An interlayer exciton above a metal gate

The carriers' planes are d = 0.5 apart, and the nearer is 2 from the gate, so v = 1/√(r² + 0.25) − 1/√(r² + 20.25). In excitonic units the relative motion in the continuum plane has H = −½∇² + V, with V = −v. Enclose E, the lowest level with angular momentum m = 0.

Bounds are rounded outwards (lower ones down, upper ones up), and coefficients so as to raise the parabola. Gaps and percentages come from the printed numbers.

Near 0, v ≈ 16/9, and far out v ≈ 10/r³. Since V ≥ −1/r, the Coulomb level with no nodes, n = 1/2, gives E ≥ −1²/(2·0.5²) = −2. V is concave in r², so it lies below the parabola −0.808 + 0.1802r² that touches at r = 1.3. Its frequency is ω = √0.3604, so E ≤ −0.808 + ω ≤ −0.207.

The positive function ψ = (r + 0.33)^(0.33) exp(−r) has
  Hψ/ψ = V − 0.5 + 0.83/(r + 0.33) + 0.11055/(r + 0.33)².
Interval arithmetic shows that this exceeds −0.542 everywhere, so by Barta's theorem E does too.
Some values, each from the unrounded v:
r | r·v | V | parabola | Hψ/ψ
0.04 | 0.0709 | −1.77 | −0.808 | 0.779
0.1 | 0.174 | −1.74 | −0.806 | 0.289
0.3 | 0.448 | −1.49 | −0.792 | −0.397
0.6 | 0.636 | −1.06 | −0.743 | −0.540
0.9 | 0.678 | −0.753 | −0.662 | −0.506
1 | 0.677 | −0.677 | −0.628 | −0.491
2 | 0.564 | −0.282 | −0.0872 | −0.405
3 | 0.432 | −0.144 | 0.814 | −0.385
6 | 0.197 | −0.0328 | 5.68 | −0.399

Temple's E ≥ ⟨H⟩ − variance/(ρ − ⟨H⟩) needs a floor ρ under all but one level of m = 0. Counting nodes in a staircase below V gives ρ = −0.011. The trial φ = (1 + 1.3r)exp(−1.3r) has Hφ = (1.69 − 1.0985r)exp(−1.3r) + Vφ, so ⟨H⟩ ≈ 0.2817 − 0.7236 = −0.4419, the first term being kinetic, with variance 0.00162. Subtracting 0.00162/0.431 gives E ≥ −0.4457.

Lehmann's and Ritz's bounds from (1 + αr)exp(−αr), with a geometric sequence of α chosen afresh in each row. The moments (uncertified) are Ritz's, and the variance is that of the mixture with the highest Temple bound. Gaps are relative to the binding at the best upper bound.
functions | first α | ratio | ⟨r⟩ | ⟨v⟩ | variance | lower | upper | gap/binding | seconds, given the α
1 | 1.3 | – | 1.20 | 0.724 | 0.0016 | −0.4457 | −0.4418 | 0.0088 | 0.03
2 | 1.4 | 3 | 1.12 | 0.757 | 0.0013 | −0.4435 | −0.4405 | 0.0068 | 0.03
3 | 1.2 | 2 | 1.20 | 0.728 | 2.8e-4 | −0.44280 | −0.44229 | 0.0012 | 0.03
5 | 0.9 | 1.5 | 1.19 | 0.731 | 6.9e-6 | −0.4423877 | −0.4423794 | 1.9e-5 | 0.04
8 | 0.5 | 1.5 | 1.19 | 0.731 | 2.8e-7 | −0.442381029 | −0.442380957 | 1.6e-7 | 0.07

So −0.442381029 ≤ E ≤ −0.442380957. Half of the variance comes from r < 0.45 with one function, and from r < 7.8 with 8. Relative to the binding energy, the earlier lower bounds fall short of the best upper one by 352% (Coulomb) and 23% (Barta).

Some low levels:
m, level | lower | upper
0, 1 | −0.44239 | −0.44238
1, 1 | −0.02812 | −0.02811
0, 2 | −0.00932 | −0.00931
So 2p lies at least 0.0187 below 2s, with which 1/r makes it degenerate. The first two s levels' upper bounds give binding energies in the ratio 48, against 9 for 1/r. Three more cases were skipped as too weakly bound, if bound at all.